Lower bounds from spin-reflection positivity for an acyclic C₁₂H₁₄ hydrocarbon in the Pariser–Parr–Pople model

The molecule is C₁₂H₁₄, with the SMILES C=CC=CC=CC(=C)C(=C)C=C. Its 12 carbons, numbered in that order, have one π orbital each, and the 11 bonds are 1–2–…–8, 9–10, 11–12, 7–9 and 9–11. The Hamiltonian is H = −Σ tᵢⱼhᵢⱼ + U Σ nᵢ↑nᵢ↓ + Σ Vᵢⱼ(nᵢ − 1)(nⱼ − 1), where hᵢⱼ = Σσ (c†ᵢσ cⱼσ + h.c.) hops along a bond. The hopping tᵢⱼ is 2.2 eV on 2–3, 4–5, 6–7, 7–9 and 9–11, and 2.6 eV on the other bonds, with U = 8 eV. The geometry is idealized as flat, with bonds of 1.4 Å and 120° angles; 1–2–3–4, 2–3–4–5, 3–4–5–6, 4–5–6–7, 5–6–7–9, 6–7–9–11 and 7–9–11–12 are trans. The last sum has each pair of atoms once. At r Å apart, Vᵢⱼ is the screened form U/(2√(1 + 0.6117r²)) rounded to 0.01 eV, which at the shortest distances gives 2.70 eV at 1.40 Å, 1.87 eV at 2.42 Å and 1.66 eV at 2.80 Å.

E(M) is the lowest energy of this finite lattice model with 12 π electrons and Sᶻ = M, that is, with total spin at least M. We certify these energies and the spin gap.

Bounds are rounded outwards (lower ones down, upper ones up), unless marked ≈. Differences and percentages come from the printed numbers.

Atoms 1, 3, 5, 7, 10 and 11 form one sublattice, against six in the other, and we start from half the difference, M = 0. Exchange particles and holes for the down spins, with a sign on one sublattice. A state becomes a 924×924 matrix W, indexed by the occupations a of six up electrons and b of six down holes. H acts as L(W) = TW + WT + D∘W, where T is the spinless hopping, ∘ multiplies entries, and D(a, b) = ½Σᵢⱼ Vᵢⱼ(aᵢ − bᵢ)(aⱼ − bⱼ) with Vᵢᵢ = 8 eV. Moving one electron from atom 1 to 2 costs D = 8 − 2.7 = 5.3 eV. The matrix V has no eigenvalue below 4.63 eV, so the cross term −a·Vb is minus a Gram matrix.

Replacing a Hermitian W by |W| can't raise that term and changes no other, so some lowest state has W₀ ⪰ 0 (Lieb). If W ≻ 0 and L(W) ⪰ eW, then E(0) tr(W₀W) = tr(W₀L(W)) ≥ e tr(W₀W). This matrix form of Barta's bound needs only 924×924 factorizations for 853,776 amplitudes. The Hückel levels are ±5.006, ±4.272, ±3.379, ±2.516, ±1.609 and ±1.056 eV. W = 1 has L(W) = 2T, so the lowest six give e ≈ 2×(−17.838) = −35.676 eV. The best determinant found gives −19.77973 eV and a converged Lanczos vector −22.62338 eV. Errors below are measured from the latter, as shares of the correlation energy between the two, 2.84365 eV.

The matrix exp(−βT) is a projected spin-density-wave state, and multiplying its entries by exp(−gD), a Jastrow factor, keeps it positive (β and g are in 1/eV). With tr W² = 1 and δ = 10⁻⁷ added to the diagonal, the largest e and the Rayleigh quotient bracket E(0) (a dash is below −100):

β | g = 0 | g = 0.02 | g = 0.05 | g = 0.07 | g = 0.1
0.2 | [−25.1, −17.5] | [−25.7, −16.8] | [−26.6, −15.6] | [−27.2, −14.6] | [−28.1, −13.2]
0.4 | [–, −20.4] | [−59, −20.8] | [−23.7, −20.7] | [−24.1, −20.3] | [−25.1, −19.3]
0.5 | [–, −20.5] | [−89, −21.1] | [−29.3, −21.5] | [−23.45, −21.4] | [−24.4, −20.7]
1 | [–, −19.7] | [–, −20.8] | [−60, −22.00] | [−42, −22.34] | [−32.1, −22.29]
2 | [–, −19.3] | [–, −20.5] | [−92, −21.78] | [−72, −22.20] | [−55, −22.26]
5 | [–, −19.3] | [–, −20.5] | [–, −21.75] | [–, −22.18] | [–, −22.25]

The best lower bound here, at β = 0.5 and g = 0.07, errs by 29%, and the best upper bound, at β = 1 and g = 0.07, by 10%. The latter state's own lower bound is worse than that of W = 1. Lanczos vectors grown from W = 1 needn't be positive, so δ is tuned for their lower bounds.

steps | least eigenvalue of W | δ | E(0) ≥ | error | E(0) ≤ | error
4 | −0.04 | 0.1 | −28.55 | 208% | −17.404 | 184%
8 | −0.02 | 0.1 | −24.98 | 83% | −21.838 | 28%
12 | −0.007 | 0.1 | −28.49 | 206% | −22.590 | 1.2%
16 | −0.001 | 0.03 | −29.38 | 238% | −22.6222 | 0.041%
24 | −2×10⁻⁵ | 10⁻⁴ | −24.49 | 66% | −22.62337 | 0.00035%

After 78 Lanczos steps, W's eigenvalues begin 0.848, 0.254, 0.228, 0.198 and 0.176, and 68 of the 924 are below 10⁻⁷. With δ = 10⁻¹⁰ it proves −22.62339 ≤ E(0) ≤ −22.62338 eV, in 8.1 s. Other sectors go the same way.

M | size of W | free electrons | E(M) ≥ | E(M) ≤ | E(M) − E(M − 1)
0 | 924 | −35.676 | −22.6234 | −22.6233 | –
1 | 792 | −33.564 | −21.0015 | −21.0014 | [1.6218, 1.6220]
2 | 495 | −30.346 | −18.8483 | −18.8482 | [2.1531, 2.1533]
3 | 220 | −25.314 | −15.5617 | −15.5616 | [3.2865, 3.2867]
4 | 66 | −18.556 | −11.3376 | −11.3375 | [4.2240, 4.2242]
5 | 12 | −10.012 | −6.1575 | −6.1574 | [5.1800, 5.1802]
6 | 1 | 0.000 | 0.0000 | 0.0000 | [6.1574, 6.1575]

So the ground state is a singlet, and the lowest state of higher spin is 1.6218 to 1.6220 eV above it, against 2.112 eV for free electrons.